Testing second-order perturbation theory for a cosine potential between two walls

(a) A particle on 0 < θ < π, with ψ = 0 at both ends, has H = −d²/dθ² + V with V = −2 cos θ − cos 2θ (ħ²/2m = 1). E₀ is its lowest energy. Let C be the energy through second order in P = V. First order is too high and the second-order term is negative, which suggests E₀ ≥ C. Prove or refute this.
(b) As in (a), with V = −2 cos θ − 4 cos 2θ.

Bounds are rounded outwards (lower ones down, upper ones up), and in the proof C is rounded towards E₀. Gaps and percentages come from the rounded numbers as printed.

(a) Writing ψ = f(θ) sin θ turns H into −∇² + V on f, where ∇²f = f″ + 2f′ cot θ, with weight sin²θ, and V gains the constant 1. With c = cos θ ∈ [−1, 1] and the constant 1 included, V = −2c² − 2c + 2.

Without P = −2c² − 2c + 1 the state is φ = 1, at energy 1. Averaging over the normalized measure, ⟨cⁿ⁺²⟩/⟨cⁿ⟩ = (n + 1)/(n + 4) and odd moments vanish, so ⟨c²⟩ = 1/4 and ⟨c⁴⟩ = 1/8. Then the first order is ⟨−2c² − 2c + 1⟩ = −1/2 + 1 = 1/2. The correction gφ solves −∇²g = 2c² + 2c − 1/2, and matching powers gives g = c²/4 + 2c/3. The second order is
  ⟨g(P − 1/2)⟩ = ⟨−c⁴/2 − 11c³/6 − 29c²/24 + c/3⟩ = −1/16 − 29/96 = −35/96
so C = 1 + 1/2 − 35/96 = 109/96 > 1.135.

Take f = 1 + c + c²/2, so that f′ = (−c − 1) sin θ. Averaging over the normalized measure, ⟨cⁿ⁺²⟩/⟨cⁿ⟩ = (n + 1)/(n + 4) and odd moments vanish, so ⟨c²⟩ = 1/4, ⟨c⁴⟩ = 1/8 and ⟨c⁶⟩ = 5/64. Then
  norm = ⟨c⁴/4 + c³ + 2c² + 2c + 1⟩ = 1/32 + 1/2 + 1 = 49/32
  kinetic = ⟨−c⁴ − 2c³ + 2c + 1⟩ = −1/8 + 1 = 7/8
  potential = ⟨−c⁶/2 − 5c⁵/2 − 11c⁴/2 − 6c³ − 2c² + 2c + 2⟩ = −5/128 − 11/16 − 1/2 + 2 = 99/128
and E₀ ≤ (7/8 + 99/128)/(49/32) = 211/196 < 1.077. That is less than C, so the claim is false.

A valid lower bound. For real W(θ), integrating ‖f′ + Wf‖² by parts gives H = A†A + U, with A = d/dθ + W and U = V + div W − W², where div W = W′ + 2W cot θ. As A†A ≥ 0, E₀ ≥ inf U, and a number lies under U if the difference can be written with no negative term. With W = (bc + a) sin θ, U = b²c⁴ + 2abc³ + (a² − b² + 4b − 2)c² + (−2ab + 3a − 2)c − a² − b + 2, and inf U is largest near a = 0.709 and b = 0.364. For W = (3c/8 + 11/16) sin θ,
  div W = 3c²/2 + 33c/16 − 3/8 and W² = −9c⁴/64 − 33c³/64 − 85c²/256 + 33c/64 + 121/256
  U = 9c⁴/64 + 33c³/64 − 43c²/256 − 29c/64 + 295/256
  U − 15/16 = (c − 7/12)²[(c + 1)(9c/64 + 69/128) + 39/1024] + (907/49152 − 17c/1536) ≥ 0
so E₀ ≥ 15/16 > 0.937.

So 0.937 ≤ E₀ ≤ 1.077, a gap of 3.4% of the zero-point energy (4.06). Numerically (uncertified) E₀ ≈ 1.0605. On the same scale the lower bound misses it by 3.0%, and the upper by 0.41%. C ≈ 1.1354 lies above the numerical E₀ by 1.8% of that scale.

(b) With c = cos θ ∈ [−1, 1] and the constant 1 included, V = −8c² − 2c + 5.

Without P = −8c² − 2c + 4 the state is φ = 1, at energy 1. Averaging over the normalized measure, ⟨cⁿ⁺²⟩/⟨cⁿ⟩ = (n + 1)/(n + 4) and odd moments vanish, so ⟨c²⟩ = 1/4 and ⟨c⁴⟩ = 1/8. Then the first order is ⟨−8c² − 2c + 4⟩ = −2 + 4 = 2. The correction gφ solves −∇²g = 8c² + 2c − 2, and matching powers gives g = c² + 2c/3. The second order is
  ⟨g(P − 2)⟩ = ⟨−8c⁴ − 22c³/3 + 2c²/3 + 4c/3⟩ = −1 + 1/6 = −5/6
so C = 1 + 2 − 5/6 = 13/6 > 2.16.

Take f = 1 + 2c + 2c², so that f′ = (−4c − 2) sin θ. Averaging over the normalized measure, ⟨cⁿ⁺²⟩/⟨cⁿ⟩ = (n + 1)/(n + 4) and odd moments vanish, so ⟨c²⟩ = 1/4, ⟨c⁴⟩ = 1/8 and ⟨c⁶⟩ = 5/64. Then
  norm = ⟨4c⁴ + 8c³ + 8c² + 4c + 1⟩ = 1/2 + 2 + 1 = 7/2
  kinetic = ⟨−16c⁴ − 16c³ + 12c² + 16c + 4⟩ = −2 + 3 + 4 = 5
  potential = ⟨−32c⁶ − 72c⁵ − 60c⁴ − 8c³ + 24c² + 18c + 5⟩ = −5/2 − 15/2 + 6 + 5 = 1
and E₀ ≤ (5 + 1)/(7/2) = 12/7 < 1.72. That is less than C, so the claim is false.

A valid lower bound. With W = (bc + a) sin θ, U = b²c⁴ + 2abc³ + (a² − b² + 4b − 8)c² + (−2ab + 3a − 2)c − a² − b + 5, and inf U is largest near a = 0.822 and b = 1.51. For W = (5c/3 + 2/3) sin θ,
  div W = 20c²/3 + 2c − 5/3 and W² = −25c⁴/9 − 20c³/9 + 7c²/3 + 20c/9 + 4/9
  U = 25c⁴/9 + 20c³/9 − 11c²/3 − 20c/9 + 26/9
  U − 24/25 = (25/9)(c² + 2c/5 − 4/5)² + (1/3)(c − 2/3)² + 2/675 ≥ 0
so E₀ ≥ 24/25 = 0.96.

So 0.96 ≤ E₀ ≤ 1.72, a gap of 10% of the zero-point energy (7.56). Numerically (uncertified) E₀ ≈ 1.560. On the same scale the lower bound misses it by 7.9%, and the upper by 2.1%. C ≈ 2.167 lies above the numerical E₀ by 8.0% of that scale.